Bottom of the lowest band, from local energies, in a base-centred orthorhombic lattice with space group Amm2

A particle in the infinite continuum has H = −∇² + V, where

V = −0.8 C₁ − 0.8 C₂ − C₃
C₁ = cos x
C₂ = cos y cos z
C₃ = cos x cos y sin z

The coordinates are the phases bᵢ·r of the conventional cell's reciprocal basis, so ∇² = ∂x² + 1.5∂y² + 2∂z², with energies in units of ħ²b₁²/2m. Reciprocal vectors G = (h, j, l) have integer entries with j + l even, and |G|² = h² + 1.5j² + 2l². Bound the least energy E₀, which is measured from V's mean.

Bounds are rounded outwards (lower ones down, upper ones up). Percentages come from the printed numbers.

Term by term V ≥ −(0.8×1 + 0.8×1 + 1×1) = −2.6, and subdividing the cell proves V ≥ v = −2.09. To improve on E₀ ≥ −2.09, write H = (∇ + ∇S)†·(∇ + ∇S) + ε, with S real and periodic. Here ε = V + ∇²S − |∇S|² is the local energy of exp(−S). The first term is nonnegative and annihilates exp(−S), so min ε ≤ E₀ ≤ max ε (Barta).

Build S from C₁, C₂ and C₃. Each symmetrized wave C below has −∇²C = tC, so its coefficient in ∇Cᵢ·∇Cⱼ is that in CᵢCⱼ times (tᵢ + tⱼ − t)/2.

wave | t | size at most
C₁ | 1 | 1
C₂ | 3.5 | 1
C₃ | 4.5 | 1
C₄ = cos y sin z | 3.5 | 1
C₅ = cos 2x | 4 | 1
C₆ = cos x cos y cos z | 4.5 | 1
C₇ = cos 2y | 6 | 1
C₈ = cos 2x cos y sin z | 7.5 | 1
C₉ = cos 2z | 8 | 1
C₁₀ = cos x sin 2z | 9 | 1
C₁₁ = cos 2x cos 2y | 10 | 1
C₁₂ = cos 2x cos 2z | 12 | 1
C₁₃ = cos 2y cos 2z | 14 | 1
C₁₄ = cos x cos 2y sin 2z | 15 | 1
C₁₅ = cos 2x cos 2y cos 2z | 18 | 1

C₁² = 1/2 + (1/2) C₅, so |∇C₁|² = 1/2 − (1/2) C₅
C₁C₂ = C₆, so ∇C₁·∇C₂ = 0
C₁C₃ = (1/2) C₄ + (1/2) C₈, so ∇C₁·∇C₃ = (1/2) C₄ − (1/2) C₈
C₂² = 1/4 + (1/4) C₇ + (1/4) C₉ + (1/4) C₁₃, so |∇C₂|² = 7/8 + (1/8) C₇ − (1/8) C₉ − (7/8) C₁₃
C₂C₃ = (1/4) C₁₀ + (1/4) C₁₄, so ∇C₂·∇C₃ = −(1/8) C₁₀ − (7/8) C₁₄
C₃² = 1/8 + (1/8) C₅ + (1/8) C₇ − (1/8) C₉ + (1/8) C₁₁ − (1/8) C₁₂ − (1/8) C₁₃ − (1/8) C₁₅, so |∇C₃|² = 9/16 + (5/16) C₅ + (3/16) C₇ − (1/16) C₉ − (1/16) C₁₁ + (3/16) C₁₂ + (5/16) C₁₃ + (9/16) C₁₅

For S = s₁C₁ + s₂C₂ + s₃C₃, ε has mean −0.5 s₁² − 0.875 s₂² − 0.5625 s₃², and its terms include C₁ times −0.8 − s₁, C₂ times −0.8 − 3.5 s₂ and C₃ times −1 − 4.5 s₃.

The coefficients −0.8, −8/35 and −2/9 would make ∇²S cancel V. Tuned for a term-by-term estimate, S = −0.28 C₁ − 0.23 C₂ − 0.22 C₃ gives
ε = −0.1127125 − 0.52 C₁ + 0.005 C₂ − 0.01 C₃ − 0.0616 C₄ + 0.024075 C₅ − 0.0156875 C₇ + 0.0616 C₈ + 0.0096375 C₉ + 0.01265 C₁₀ + 0.003025 C₁₁ − 0.009075 C₁₂ + 0.0311625 C₁₃ + 0.08855 C₁₄ − 0.027225 C₁₅.
The waves add up to at most 0.8793 in size, so E₀ ≥ −0.993.

Tuned for the true minimum, S = −0.42 C₁ − 0.2 C₂ − 0.21 C₃ gives
ε = −0.14800625 − 0.38 C₁ − 0.1 C₂ − 0.055 C₃ − 0.0882 C₄ + 0.07441875 C₅ − 0.01326875 C₇ + 0.0882 C₈ + 0.00775625 C₉ + 0.0105 C₁₀ + 0.00275625 C₁₁ − 0.00826875 C₁₂ + 0.02121875 C₁₃ + 0.0735 C₁₄ − 0.02480625 C₁₅.
At (0, 0, 0), ε ≈ −0.568, and subdivision proves −0.599 ≤ ε ≤ 0.50 everywhere.

Since min ε is concave in S, it can be maximized numerically, and then proved by subdivision. The listed waves join S in order of their terms' sizes in the last ε above. The shortfall is measured from the upper end of −0.3416 ≤ E₀ ≤ −0.3415, which Ritz's method and a Schur complement give in 633 fully symmetric functions (the ground state is positive, so it has that symmetry).

waves in S | rounded coefficients of C₁, C₂, C₃ | E₀ ≥ | relative shortfall | time
C₁, C₂ and C₃ | −0.42, −0.21, −0.21 | −0.596 | 75% | 60 ms
+ C₄, C₈ | −0.53, −0.21, −0.22 | −0.500 | 46% | 86 ms
+ C₅, C₁₄, C₁₅ | −0.62, −0.22, −0.19 | −0.412 | 21% | 0.2 s
+ C₆, C₇, C₉, C₁₀, C₁₁, C₁₂, C₁₃ | −0.63, −0.22, −0.20 | −0.381 | 12% | 0.3 s
+ 15 more from the previous row's ε | −0.68, −0.22, −0.20 | −0.360 | 5.4% | 0.8 s

Second-order perturbation theory gives −0.8²×(1/2)/1 − 0.8²×(1/4)/3.5 − 1²×(1/8)/4.5 ≈ −0.3935, which is provably too low, by about 15% of |E₀|.

Scale V by λ, and compare the first row's bound and relative shortfall with those of the Schur complement on the 7 functions of least t, which lowers λV among the rest to a floor proved afresh for each λ. Barta's bounds use the unrounded coefficients.

λ | E₀ at most | floor of λV | rounded coefficients in S | Barta | Schur
0.25 | −0.0243000 | −0.521 | −0.16, −0.057, −0.058 | −0.0590 (143%) | −0.0243014 (0.0058%)
1 | −0.3415 | −2.09 | −0.42, −0.21, −0.21 | −0.596 (75%) | −0.3427 (0.35%)
4 | −3.31 | −8.33 | −0.90, −0.57, −0.62 | −4.30 (30%) | −3.99 (21%)
16 | −22.0 | −33.3 | −1.9, −1.3, −1.5 | −23.9 (8.6%) | −31.9 (45%)

Barta's bound is the higher only at λ = 16.